Local-energy lower bounds in the M = 0⁺ sector of charges −2, −1, +4 with masses 4, 1, 2 in a plane

Particles 1, 2 and 3 have charges −2, −1, +4 and masses 4, 1, 2, and move in a continuous plane, with 1/r potentials. With ħ = 1,
H = p₁²/8 + p₂²/2 + p₃²/4 − 8/r₁ − 4/r₂ + 2/r₁₂,
where r₁ and r₂ are measured from particle 3 and p₃ = −p₁ − p₂.
The M = 0⁺ sector has angular momentum 0 and even parity under reflection. Its continuum starts at E∞ = −512/3, the 1s energy of the pair (1, 3), whose reduced mass is 4/3. Bound the bottom E₁ of its spectrum from below without knowing any higher level, with gaps relative to the binding energy B = E∞ − E₁.

Bounds and the final range are rounded outwards (lower ends down, upper ends up). Gaps come from the printed numbers.

Barta's inequality. Take φ = exp(−S), which needn't be normalizable. Writing ψ = φf gives ⟨H⟩ = ∫ |φ|² Σᵢ|∇ᵢf|²/(2mᵢ) + ⟨Hφ/φ⟩, so E₁ is at least the infimum of the local energy Hφ/φ = V + Σᵢ(ΔᵢS − |∇ᵢS|²)/(2mᵢ). The poles of the potential V cancel if S's slope in each distance is exactly that pair's reduced mass times its attraction, divided by ½ (in a plane), here (4/3) × 8/0.5, (2/3) × 4/0.5 and −0.8 × 2/0.5. That gives S₀ = (64/3)r₁ + (16/3)r₂ − 3.2r₁₂ and, with θᵢ the angle at particle i,
Hφ/φ = −198.4 + (256/15) cos θ₁ + (256/15) cos θ₂ − (512/9) cos θ₃.
This is least on a straight line, since a stationary triangle would need all three cosines' coefficients to share a strict sign. With particle 1, 2 or 3 in the middle it is −11488/45, −11488/45 or −4832/45, so E₁ ≥ −11488/45. Dropping the repulsion and p₃² gives −544, which is worse. From above, 140 Hylleraas terms give E₁ ≤ −177.768, which sets the scale B ≈ 7.101.

Cubic corrections. Take S = S₀ + P/(ℓ² + r₁² + r₂²) with ℓ = 0.2, where the cubic P leaves those slopes unchanged wherever two particles meet. Hφ/φ is concave in P, so the best P solves a convex problem. Its terms were dropped one at a time, always the one least missed on a sample of triangles. The table admits them in the reverse order, and gives the best bound so far:
term added | E₁ ≥ | gap/B
r₁₂² | −11488/45 | 11
r₂(r₁² − r₁₂²) | −11488/45 | 11
r₁³ | −216.3 | 5.4
r₂³ | −211.8 | 4.8
[r₁r₂(r₁ + r₂ − r₁₂) + r₁₂(r₁² + r₂²)/2] | −210.2 | 4.6
r₁₂³ | −209.5 | 4.5
r₁(r₂² − r₁₂²) | −202.5 | 3.5
r₁² | −201.6 | 3.4
r₂² | −201.1 | 3.3
r₁₂(r₁² − r₂²) | −201 | 3.3
With all the terms, ℓ = 0.03 gives −217.9, ℓ = 0.07 gives −206.2 and ℓ = 0.6 gives −220.1.

Certificates. Clearing denominators turns Hφ/φ − E into a polynomial of degree 11, and its Bernstein coefficients are checked to be nonnegative on boxes of size and shape that cover all triangles, however large. With P's coefficients rounded, which can cost a little,
P = 1.06r₁₂² − 4.54r₁³ − 1.85r₂(r₁² − r₁₂²) proves E₁ ≥ −216.3;
P = 0.1r₁² + 0.93r₁₂² − 7r₁³ − 4.1r₂³ − 2.9r₁₂³ − 2.8r₁(r₂² − r₁₂²) − 4.6r₂(r₁² − r₁₂²) + 5.7[r₁r₂(r₁ + r₂ − r₁₂) + r₁₂(r₁² + r₂²)/2] proves E₁ ≥ −201.8. On a few triangles, the local energy of S₀ compares as follows with that for the last P, whose three parts use the unrounded slopes:
r₁, r₂, r₁₂ | Hφ/φ for S₀ | S's three slopes | V | terms linear in S | quadratic term | Hφ/φ
0.07, 0.14, 0.07 | −255 | 20.9, 3.33, 0.197 | −114 | 136 | −207 | −185
0.07, 0.14, 0.14 | −193 | 20.5, 3.46, 2.06 | −128.6 | 119.1 | −186.5 | −196.0
0.07, 0.14, 0.21 | −107 | 20.2, 3.93, 2.59 | −133.3 | 102.5 | −153.1 | −183.9
0.07, 0.35, 0.28 | −255 | 21.6, 0.477, 3.21 | −118.6 | 123.6 | −170.5 | −165.5
0.14, 0.07, 0.07 | −255 | 17.1, 5.77, −0.0760 | −85.71 | 116.27 | −183.54 | −152.98
0.21, 0.28, 0.35 | −175 | 17.2, 3.26, 2.41 | −47 | 20 | −135 | −162
0.35, 0.14, 0.28 | −225 | 13.4, 7.20, 1.60 | −44.29 | 57.46 | −140.64 | −127.47
0.42, 0.56, 0.7 | −175 | 16.9, 3.88, 1.23 | −23 | 7 | −126 | −142

What holds the cubic bound down at ℓ = 0.2. The dual optimum (uncertified) is a distribution over the triangles where Hφ/φ is least. Each row merges nearby triangles and shows the heaviest:
weight | r₁, r₂, r₁₂
40% | 0.060, 0.219, 0.259
27% | 0.015, 0.109, 0.094 (flat)
12% | 0.0589, ≈ 0, 0.0589 (flat)
11% | infinitely large, as 1.00 : 0.65 : 0.35 (flat)
5% | infinitely large, as ≈ 0 : 1.00 : 1.00 (flat)
5% | 0.0419, 0.0419, ≈ 0 (flat)
< 1% | all others

Higher degrees. Take S = S₀ + P/(ℓ² + r₁² + r₂²)ⁿ, with P of degree 2n + 1 and ℓ from a coarse scan:
n | coefficients | ℓ | E₁ ≥ | gap/B | seconds
1 | 10 | 0.2 | −201 | 3.3 | 0.9
2 | 40 | 0.07 | −180.73 | 0.42 | 7
3 | 98 | 0.05 | −178.429 | 0.093 | 40
So −178.429 ≤ E₁ ≤ −177.768. The binding energy lies between 7.101 and 7.763.